The mixture A₁₀B₂ in a two-dimensional trap, with Gaussian forces

Ten bosons A of mass 3 and two bosons B of mass 4 move in ℝ², each with p²/2m + ½mx² (ħ = ω = 1). A pair at distance r has V = 0.2 exp(−r²/2.25) for AA, V = −0.8 exp(−r²/2.25) for AB and V = −0.2 exp(−r²/2.25) for BB. E is the ground-state energy.

Bounds, including those on the pairs' levels, are rounded outwards (lower ones down, upper ones up). The gap and percentages come from the printed numbers.

The total mass is 30 + 8 = 38. Post's identity makes H − 1 a sum of pair terms ½wp² + ½kr² + V, with k = mm′/38 and w = (m + m′)²/(38mm′). Bazley's projection certifies their levels.
pair | number | k | w | √(wk) | first order | level ≥
AA | 45 | 9/38 | 2/19 | 0.1579 | 0.1579 + 0.1543 | 0.3074
AB | 20 | 6/19 | 49/456 | 0.1842 | 0.1842 − 0.6353 | −0.4838
BB | 1 | 8/19 | 2/19 | 0.2105 | 0.2105 − 0.1636 | 0.0449
So E ≥ 1 + 45 × 0.3074 − 20 × 0.4838 + 0.0449 = 5.2019.

The internal kinetic energy of A₁₀ and B₂ can be reshared, since any normalized mix of pᵢ − P/N, pⱼ − P′/N′ and two species' relative momentum is conjugate to r, with P and P′ their total momenta. A share s from N bosons of total mass M gives like pairs w = 4s/M, and n unlike pairs √w = Σ√(s(N − 1)²/Mn) + √((M + M′)²/38MM′n). A gives 0.45 (was 15/19) to AA and 0.55 (was 4/19) to AB; B gives 0.88 (was 15/19) to AB and 0.12 (was 4/19) to BB (0.34 s to optimize).
pair | w, rounded down | √(wk) | first order | level ≥
AA | 0.45 × 2/15 ≥ 0.060000 | 0.1192 | 0.1192 + 0.1634 | 0.2780
AB | [√(0.55 × 27/200) + √(0.88 × 1/160) + √(19/2400)]² ≥ 0.18977 | 0.2448 | 0.2448 − 0.5950 | −0.3863
BB | 0.12 × 1/2 ≥ 0.060000 | 0.1589 | 0.1589 − 0.1713 | −0.0141
Now E ≥ 1 + 45 × 0.2780 − 20 × 0.3863 − 0.0141 = 5.7699.

From above take exp(−½Σar²), with a = 0.2 for AA, 0.5 for AB and 0.51 for BB. A pair has ⟨r²⟩ = R and ⟨exp(−r²/2.25)⟩ = (1 + R/2.25)^(−1), where R is its resistance in a network of conductances a. Modes within A have stiffness 10 × 0.2 + 2 × 0.5 = 3 and within B have stiffness 10 × 0.5 + 2 × 0.51 = 6.02. Energies are rounded up.
pair | R | (1/2)a(1/m + 1/m′) | (1/2)kR | ⟨V⟩ | all such pairs
AA | 2/3 ≈ 0.66667 | 0.066667 | 0.078948 | 0.154286 | 13.495545
AB | (9/10)/3 + (1/2)/6.02 + 1/10.00 ≈ 0.4830565 | 0.145834 | 0.076273 | −0.658603 | −8.729920
BB | 2/6.02 ≈ 0.332226 | 0.127500 | 0.069943 | −0.174268 | 0.023175
With the centre of mass, E ≤ 5.7888.

So 5.7699 ≤ E ≤ 5.7888. The gap 0.0189 is 0.093% of the trial state's Σ|⟨V⟩| = 20.3, and resharing closed 97% of Post's. Gaussians of the unrounded widths overshoot the reshared levels by totals of 0.0105 for AA, 0.0079 for AB and 0.0001 for BB, leaving 0.0004 for the trial state's extra kinetic energy and rounding. Attraction wins, as E is below the free 12. Without the trap this state has internal energy −0.359 or less, so some of the atoms bind by themselves.

Changing only AB gives:
V for AB | A's share to AB | Post | reshared | upper
0.8 exp(−r²/2.25) | 0.079 | 29.633 | 29.807 | 30.239
−0.4 exp(−r²/2.25) | 0.45 | 12.015 | 12.277 | 12.294
−1.6 exp(−r²/2.25) | 0.682 | −8.867 | −7.602 | −7.582